Binary alloy on the compressed body-centred tetragonal lattice, with V₁, V₂, V₄ and W

The infinite compressed body-centred tetragonal lattice consists of the integer points (x, y, z) with all three coordinates even or all odd, with metric R² = 2x² + 2y² + z². Each site has an occupation n = 0 or 1, and H = Σ V nᵢnⱼ + Σ W nᵢnⱼnₖ, counting each pair once, with couplings labelled by symmetry class. A solute atom has n = 1, and a host atom n = 0. W acts on every image of the triangle (0,0,0), (2,0,0), (1,1,1) (8 per site).

class | R² | example | pairs per site
1 | 4 | (0,0,0) to (0,0,2) | 1
2 | 5 | (0,0,0) to (1,1,1) | 4
4 | 12 | (0,0,0) to (2,0,2) | 4

Bound the least energy per site E₀ at each concentration θ from 0 to 1, for (V₁, V₂, V₄, W) = (6, 4, 4, 1), (3, 3, 1, 1) and (10, 8, 11, 1).

With spatial averages θ = ⟨n⟩, P = ⟨nᵢnⱼ⟩ and T = ⟨nᵢnⱼnₖ⟩, the energy per site is E = V₁P₁ + 4V₂P₂ + 4V₄P₄ + 8WT. An inequality that holds in every state of a small cluster can be averaged over all the cluster's symmetry images. That makes it a linear constraint on these moments in any configuration, periodic or not. Below, a, b, c, … are the values on a cluster's sites, in order, and brackets give the classes of their pairs. Coexisting domains of two structures attain the chord between their points (θ, E). Kanamori's method proves a chord to be E₀ by writing E minus the chord as a sum of nonnegative terms.

For (6, 4, 4, 1), E = 6P₁ + 16P₂ + 16P₄ + 8T. A search of periodic cells suggests these structures, with moments (θ, P₁, P₂, P₄, T):
I: the pure host; (0, 0, 0, 0, 0); E = 0
II: solute atoms only where z ≡ 0 mod 3 (3-site cell, space group I4/mmm); (1/3, 0, 0, 0, 0); E = 0
III: solute atoms only at (0,0,−2), (0,0,0), (1,1,1), (1,3,1), (0,0,4), (0,2,4), with periods (2,2,0), (2,−2,0), (1,1,7) (14-site cell, space group Cmmm); (3/7, 1/14, 1/7, 0, 1/14); E = 23/7
IV: solute atoms only where z ≡ 0, 1 mod 4 (4-site cell, space group P4/nmm); (1/2, 0, 1/4, 0, 1/4); E = 6
V: host atoms only at (0,0,−2), (0,0,0), (1,1,1), (1,3,1), (0,0,4), (0,2,4), with periods (2,2,0), (2,−2,0), (1,1,7) (14-site cell, space group Cmmm); (4/7, 3/14, 2/7, 1/7, 3/14); E = 69/7
VI: host atoms only where z ≡ 0 mod 3 (3-site cell, space group I4/mmm); (2/3, 1/3, 1/3, 1/3, 1/3); E = 46/3
VII: host atoms only where 3x + 3y + 2z ≡ 0 mod 12 (6-site cell, space group Cmmm); (5/6, 2/3, 2/3, 2/3, 1/2); E = 88/3
VIII: the pure solute; (1, 1, 1, 1, 1); E = 46

Chord I–II is exact, as E = 6P₁ + 16P₂ + 16P₄ + 8T ≥ 0.
On the triangle a (0,0,0), b (1,1,1), c (2,0,2) [ab, bc in class 2; ac in 4], the integer N = a+b+c has ⟨N⟩ = 3θ and ⟨N²⟩ = 3θ + 4P₂ + 2P₄, so (N−1)(N−2) ≥ 0 gives L₁ = 1 − 3θ + 2P₂ + P₄ ≥ 0.
On the 5-site cluster a (0,0,0), b (2,0,0), c (1,−1,1), d (1,1,1), e (0,0,2), add these lines, whose means follow the arrows:
  −(a + b + e) → −3θ
  ae → P₁
  be → P₄
  ab − cd → 0, in a further class 3, with R² = 8
  acd + bcd + cde → 3T
Over 2⁵ states the least sum is −1, so L₂ = 1 − 3θ + P₁ + P₄ + 3T ≥ 0.
On the sites of L₂, add:
  −2(a + b + e) → −6θ
  2ae → 2P₁
  bc + bd → 2P₂
  2be → 2P₄
  2ab − 2cd → 0, in class 3
  2(acd + cde) − (abc + abd) → 2T
Over 2⁵ states the least sum is −2, so L₃ = 1 − 3θ + P₁ + P₂ + P₄ + T ≥ 0.
Chord II–III is exact, as E − ((69/2)θ − 23/2) = (11/2)L₁ + L₂ + 5L₃ + (9/2)P₄ ≥ 0.
On the octahedron a (0,0,0), b (2,0,0), c (1,−1,1), d (1,1,1), e (0,0,2), f (2,0,2), add:
  −2(a + b + e + f) → −8θ
  ae + bf → 2P₁
  af + be → 2P₄
  ab + ef − 2cd → 0, in class 3
  acd + bcd + cde + cdf → 4T
Over 2⁶ states the least sum is −3, so L₄ = 3 − 8θ + 2P₁ + 2P₄ + 4T ≥ 0.
Chord III–IV is exact, as E − (38θ − 13) = 6L₁ + 4L₃ + L₄ + 4P₄ ≥ 0.
On (0,0,0), (2,0,2) [in class 4], L₅ = ⟨(1−a)(1−b)⟩ = 1 − 2θ + P₄ ≥ 0.
On the tetrahedron a (0,0,0), b (2,0,0), c (1,1,1), d (0,0,2) [ad in 1; cd in 2; bd in 4; abc in T], L₆ = ⟨abcd + a(1−b)(1−c)(1−d) + (1−a)(1−c)(1−d) + (1−a)(1−b)(1−d)⟩ = 2 − 5θ + P₁ + P₂ + P₄ + T ≥ 0.
Chord IV–V is exact, as E − (54θ − 21) = 6L₁ + L₄ + 4L₅ + 4L₆ ≥ 0.
On the sites of L₂, add:
  −2(a + c + d) − 5(b + e) → −16θ
  ae → P₁
  ac + ad + bc + bd + ce + de → 6P₂
  4be → 4P₄
  ab − cd → 0, in class 3
  2(bcd + cde) − acd → 3T
Over 2⁵ states the least sum is −6, so L₇ = 6 − 16θ + P₁ + 6P₂ + 4P₄ + 3T ≥ 0.
Chord V–VI is exact, as E − ((115/2)θ − 23) = (5/2)L₁ + (9/2)L₅ + 5L₆ + L₇ ≥ 0.
On (0,0,0), (1,1,1) [in class 2], L₈ = ⟨(1−a)(1−b)⟩ = 1 − 2θ + P₂ ≥ 0.
On (0,0,0), (0,0,2) [in class 1], L₉ = ⟨(1−a)(1−b)⟩ = 1 − 2θ + P₁ ≥ 0.
On the sites of L₄, add:
  −8(c + d) − 11(a + b + e + f) → −60θ
  4(ae + bf) → 8P₁
  ac + ad + bc + bd + ce + cf + de + df → 8P₂
  4(af + be) → 8P₄
  2(abc + abd + cef + def) + acd + bcd + cde + cdf → 12T
Over 2⁶ states the least sum is −28, so L₁₀ = 7 − 15θ + 2P₁ + 2P₂ + 2P₄ + 3T ≥ 0.
Chord VI–VII is exact, as E − (84θ − 122/3) = (32/3)L₅ + (32/3)L₈ + (2/3)L₉ + (8/3)L₁₀ ≥ 0.
On (0,0,0), (2,0,0), (1,1,1) [ac, bc in class 2; abc in T], L₁₁ = ⟨c(1−a)(1−b)⟩ = θ − 2P₂ + T ≥ 0.
Chord VII–VIII is exact, as E − (100θ − 54) = 16L₅ + 32L₈ + 6L₉ + 8L₁₁ ≥ 0.

The formation energies E − 46θ are −46/3 (II), −115/7 (III), −17 (IV), −115/7 (V), −46/3 (VI) and −9 (VII). A linear program at fixed θ also bounds E₀, starting from the range that the one-site moment leaves each term alone (Fréchet's inequalities). The table gives its bound at the θ of II, III, IV, V, VI and VII as larger clusters are admitted, and the worst gap there, relative to the 122/27 by which II beats a random arrangement with the same θ, which has E = 122/27.

θ | 1/3 | 3/7 | 1/2 | 4/7 | 2/3 | 5/6 | gap
each term alone (Fréchet) | 0 | 0 | 0 | 38/7 | 38/3 | 88/3 | 133%
plus L on ≤ 3 sites | 0 | 16/7 | 4 | 54/7 | 38/3 | 88/3 | 59%
plus L on ≤ 4 sites | 0 | 16/7 | 11/2 | 66/7 | 44/3 | 88/3 | 22%
plus L on ≤ 5 sites | 0 | 23/7 | 23/4 | 69/7 | 46/3 | 88/3 | 5.5%
plus L on ≤ 6 sites | 0 | 23/7 | 6 | 69/7 | 46/3 | 88/3 | 0

For (3, 3, 1, 1), E = 3P₁ + 12P₂ + 4P₄ + 8T. The candidates are:
I: θ = 0, E = 0
II: θ = 1/3, E = 0
IX: solute atoms only where x ≡ 0 mod 2 (2-site cell, space group P4/mmm); (1/2, 1/2, 0, 1/2, 0); E = 7/2
X: host atoms only where x + y + z ≡ 0, 2 mod 5 (5-site cell, space group C2/m); (3/5, 2/5, 1/4, 2/5, 1/10); E = 33/5
VI: θ = 2/3, E = 9
XI: host atoms only at (0,0,0), with periods (0,0,2), (2,2,0), (2,−2,0) (4-site cell, space group P4/mmm); (3/4, 3/4, 1/2, 1/2, 1/4); E = 49/4
VII: θ = 5/6, E = 50/3
VIII: θ = 1, E = 27

Chord I–II is exact, as E = 3P₁ + 12P₂ + 4P₄ + 8T ≥ 0.
On (0,0,0), (1,1,1), (0,0,2) [ac in 1; ab, bc in 2], (a+b+c−1)(a+b+c−2) ≥ 0 gives L₁₂ = 1 − 3θ + P₁ + 2P₂ ≥ 0.
On the sites of L₂, add:
  −(a + b + c + d) − 2e → −6θ
  ae → P₁
  ce + de → 2P₂
  be → P₄
  abc + abd + acd + bcd → 4T
Over 2⁵ states the least sum is −2, so L₁₃ = 2 − 6θ + P₁ + 2P₂ + P₄ + 4T ≥ 0.
Chord II–IX is exact, as E − (21θ − 7) = 3L₁ + 2L₁₂ + L₁₃ + 4T ≥ 0.
On the tetrahedron a (0,0,0), b (2,0,0), c (1,−1,1), d (1,1,1), add:
  −(a + b + c + d) → −4θ
  abc + abd + acd + bcd → 4T
Over 2⁴ states the least sum is −2, so L₁₄ = 1 − 2θ + 2T ≥ 0.
On the tetrahedron a (1,1,−1), b (0,0,0), c (2,0,0), d (1,1,1), add:
  −2(b + c) − 3(a + d) → −10θ
  2ad → 2P₁
  ab + ac + bd + cd → 4P₂
  abc + bcd → 2T
Over 2⁴ states the least sum is −4, so L₁₅ = 2 − 5θ + P₁ + 2P₂ + T ≥ 0.
On the sites of L₄, add:
  −5(c + d) − 7(a + b + e + f) → −38θ
  ae + bf → 2P₁
  2(ac + ad + bc + bd + ce + cf + de + df) → 16P₂
  4(af + be) → 8P₄
  2(ab + ef) − 4cd → 0, in class 3
  3(acd + bcd + cde + cdf) − (abc + abd + cef + def) → 8T
Over 2⁶ states the least sum is −14, so L₁₆ = 7 − 19θ + P₁ + 8P₂ + 4P₄ + 4T ≥ 0.
Chord IX–X is exact, as E − (31θ − 12) = L₁₄ + 2L₁₅ + L₁₆ ≥ 0.
On the rhombus a (1,−1,−1), b (0,0,0), c (2,0,0), d (1,1,1), add:
  −2(b + c) − 3(a + d) → −10θ
  ab + ac + bd + cd → 4P₂
  2ad → 2P₄
  abc + bcd → 2T
Over 2⁴ states the least sum is −4, so L₁₇ = 2 − 5θ + 2P₂ + P₄ + T ≥ 0.
On the sites of L₄, add:
  −13(a + b + e + f) − 16(c + d) → −84θ
  4(ae + bf) → 8P₁
  3(ac + ad + bc + bd + ce + cf + de + df) → 24P₂
  4(af + be) → 8P₄
  3(acd + bcd + cde + cdf) + 2(abc + abd + cef + def) → 20T
Over 2⁶ states the least sum is −36, so L₁₈ = 9 − 21θ + 2P₁ + 6P₂ + 2P₄ + 5T ≥ 0.
Chord X–VI is exact, as E − (36θ − 15) = L₁₅ + 2L₁₇ + L₁₈ ≥ 0.
Chord VI–XI is exact, as E − (39θ − 17) = (1/2)L₅ + 2L₈ + (1/2)L₁₇ + (3/2)L₁₈ ≥ 0.
Chord XI–VII is exact, as E − (53θ − 55/2) = L₅ + 16L₈ + (3/2)L₁₀ + (7/2)L₁₁ ≥ 0.
Chord VII–VIII is exact, as E − (62θ − 35) = 4L₅ + 28L₈ + 3L₉ + 8L₁₁ ≥ 0.
The formation energies E − 27θ are −9 (II), −10 (IX), −48/5 (X), −9 (VI), −8 (XI) and −35/6 (VII).

For (10, 8, 11, 1), E = 10P₁ + 32P₂ + 44P₄ + 8T. The candidates are:
I: θ = 0, E = 0
II: θ = 1/3, E = 0
IV: θ = 1/2, E = 10
VI: θ = 2/3, E = 94/3
VII: θ = 5/6, E = 184/3
VIII: θ = 1, E = 94

Chord I–II is exact, as E = 10P₁ + 32P₂ + 44P₄ + 8T ≥ 0.
Chord II–IV is exact, as E − (60θ − 20) = 12L₁ + 8L₃ + 2P₁ + 24P₄ ≥ 0.
Chord IV–VI is exact, as E − (128θ − 54) = 12L₁ + 24L₅ + 8L₆ + 2L₉ ≥ 0.
Chord VI–VII is exact, as E − (180θ − 266/3) = (116/3)L₅ + (80/3)L₈ + (14/3)L₉ + (8/3)L₁₀ ≥ 0.
Chord VII–VIII is exact, as E − (196θ − 102) = 44L₅ + 48L₈ + 10L₉ + 8L₁₁ ≥ 0.
The formation energies E − 94θ are −94/3 (II), −37 (IV), −94/3 (VI) and −17 (VII). At θ = 1/2 the linear program's bound, with Fréchet's inequalities always kept, drops from 10 to 9 without L₁. No other single L matters there.

The searches whose results were kept took 2 s.